Band minimum with Raman-type spin–orbit coupling, in a square lattice with plane group p4gm

A spin-½ particle in the infinite plane has H = p² + p₁σy + 0.1 σz + V, where p₁ and p₂ are the components of −i∇ along ∇x and across it (on the side of ∇y), and

V = −1.5 C₁ − 0.6 C₂ − 0.8 C₃ − C₄
C₁ = cos x cos y
C₂ = cos 2x + cos 2y
C₃ = sin 2x sin y − sin x sin 2y
C₄ = cos 2x cos 2y

Lengths are in units of a/2π and energies of (2πħ/a)²/2m, for a square of side a. Reciprocal vectors G = (h, j) have integer entries, and |G|² = h² + j². Bound its least energy E₁ over all Bloch vectors.

Bounds are rounded outwards (lower ones down, upper ones up), and squared distances are rounded up. Percentages come from the printed numbers.

Term by term V ≥ −(1.5×1 + 0.6×2 + 0.8×2 + 1×1) = −5.3, and subdividing the cell proves V ≥ v = −3.71. First bound E₀, the least energy of p² + V, whose eigenfunction is positive and so fully symmetric.

function | t = p² | mean square
f₁ = 1 | 0 | 1
f₂ = cos x cos y | 2 | 1/4
f₃ = cos 2x + cos 2y | 4 | 1
f₄ = sin 2x sin y − sin x sin 2y | 5 | 1/2
f₅ = cos 2x cos 2y | 8 | 1/4
f₆ = cos 3x cos y + cos x cos 3y | 10 | 1/2
f₇ = sin 3x sin 2y − sin 2x sin 3y | 13 | 1/2
f₈ = cos 3x cos 3y | 18 | 1/4

C₁f₁ = f₂
C₂f₁ = f₃
C₃f₁ = f₄
C₄f₁ = f₅
Vf₁ = −1.5 f₂ − 0.6 f₃ − 0.8 f₄ − f₅
C₁f₂ = (1/4) f₁ + (1/4) f₃ + (1/4) f₅
C₂f₂ = f₂ + (1/2) f₆
C₃f₂ = −(1/4) f₄ + (1/4) f₇
C₄f₂ = (1/4) f₂ + (1/4) f₆ + (1/4) f₈
Vf₂ = −0.375 f₁ − 0.85 f₂ − 0.375 f₃ + 0.2 f₄ − 0.375 f₅ − 0.55 f₆ − 0.2 f₇ − 0.25 f₈

Orthogonal to f₁ and f₂, p² + V ≥ t + v ≥ 4 − 3.71 = 0.29. So E = −1.091 is a lower bound if the Schur complement of p² + V − E on f₁ and f₂ is nonnegative. Each other function lowers that by at most the product of its couplings over t + v − E, which leaves [[a, b], [b, c]], with
a = 1.091 − 0.36/1.381 − 0.32/2.381 − 0.25/5.381 ≥ 0.6494
c = 0.56025 − 0.140625/1.381 − 0.02/2.381 − (9/256)/5.381 − 0.15125/7.381 − 0.02/10.381 − 0.015625/15.381 ≥ 0.42
|b| = |−0.375 − 0.225/1.381 + 0.08/2.381 − 0.09375/5.381| ≤ 0.5218
As a > 0 and ac ≥ b², E₀ ≥ −1.091. From above, f₁ + u f₂ has energy (−0.75 u + 0.2875 u²)/(1 + 0.25 u²), and u = 0.99 gives E₀ ≤ −0.370. More functions give −0.6695 ≤ E₀ ≤ −0.6694.

Without V the least energy is min [p² − √(p² + 0.01)] = −0.26, so E₁ ≥ −3.970. Multiplying the minimizing spinor plane wave by that eigenfunction gives E₁ ≤ E₀ − 0.26 ≤ −0.929. Completing squares, H = (p₁ + 0.5σy)² + p₂² − 0.25 + 0.1σz + V. A gauge field, even a matrix one, can't bring the kinetic energy below that of the spinor's modulus, so this diamagnetic inequality gives E₁ ≥ E₀ − 0.25 − 0.1 ≥ −1.020. Or give a share s of p² to the spin terms and the rest to V, and add the two parts' least energies. These rows include the best of s = 0.1, 0.2, …, 0.9:

s | spin part ≥ | lattice part ≥ | E₁ ≥
0.2 | −1.252 | −0.855 | −2.107
0.4 | −0.629 | −1.120 | −1.749
0.6 | −0.423 | −1.501 | −1.924

V's symmetries that keep the two axes, with the spin turned to match and time reversed for each reflection, leave 1/4 of the zone, a quadrilateral with corners Γ = (0, 0), X = (1/2, 0), X′ = (0, 1/2) and M = (1/2, 1/2). Keep 218 spinor waves, and use H ≥ p² − |p| − 3.81 on the rest, with |p| ≥ |G| − max |k|, in a Schur complement at energy 0.5, to get a lower matrix. Cut the domain into cells, and let μ be the lower matrix's least eigenvalue at k, which is at most the lowest band there. For any point c, μ − |k − c|² is concave in k, so its least value at the corners bounds the whole cell. With rounded entries, eight triangles give E₁ ≥ −0.966:

corners | μ there | c | squared distance to c | least difference
Γ, X′, (1/4, 1/4) | −0.911, −0.889, −0.917 | (0.03, 0.23) | 0.054, 0.074, 0.049 | −0.966
Γ, (1/4, 0), (1/4, 1/4) | −0.911, −0.933, −0.917 | (0.17, 0.09) | 0.037, 0.015, 0.032 | −0.949
(1/4, 0), (3/8, 1/8), (1/4, 1/4) | −0.933, −0.940, −0.917 | (0.31, 0.09) | 0.012, 0.006, 0.030 | −0.947
(1/4, 0), X, (3/8, 1/8) | −0.933, −0.948, −0.940 | (0.4, 0) | 0.023, 0.010, 0.017 | −0.958
(1/4, 1/4), X′, M | −0.917, −0.889, −0.900 | (0.26, 0.45) | 0.041, 0.071, 0.061 | −0.961
(1/4, 1/4), (3/8, 1/8), (1/2, 1/4) | −0.917, −0.940, −0.927 | (0.4, 0.18) | 0.028, 0.004, 0.015 | −0.945
(1/4, 1/4), (1/2, 1/4), M | −0.917, −0.927, −0.900 | (0.4, 0.32) | 0.028, 0.015, 0.043 | −0.945
(3/8, 1/8), X, (1/2, 1/4) | −0.940, −0.948, −0.927 | (0.49, 0.08) | 0.016, 0.007, 0.029 | −0.956

Ritz's value at (15/32, 0), found by the bisection below, gives E₁ ≤ −0.948100. The slack is the distance to the best upper bound, as a share of E₀ − E₁ ≈ 0.279. Now bisect the worst cell repeatedly, each half keeping its parent's bound if that is better. Here the corner values and distances aren't rounded.

method | E₁ ≥ | slack | time
diamagnetic | −1.020 | 26% | –
sharing, s = 0.4 | −1.749 | 287% | –
two triangles | −1.034 | 31% | 73 ms
eight triangles | −0.964 | 5.7% | 0.4 s
30 triangles | −0.948168 | 0.024% | 1.7 s

So −0.948168 ≤ E₁ ≤ −0.948100. At Γ the band is at least −0.911, so the minimum isn't there. The spin terms gain between 1.07 and 1.08 times what they do without V. At other couplings:

spin–orbit terms times | E₀ − E₁ | without V | a near-best k
0.5 | [0.132, 0.133] | 0.103 | (0, 0)
1 | [0.278, 0.279] | 0.260 | (0.47, 0)
1.5 | [0.587, 0.588] | 0.567 | (0.19, 0)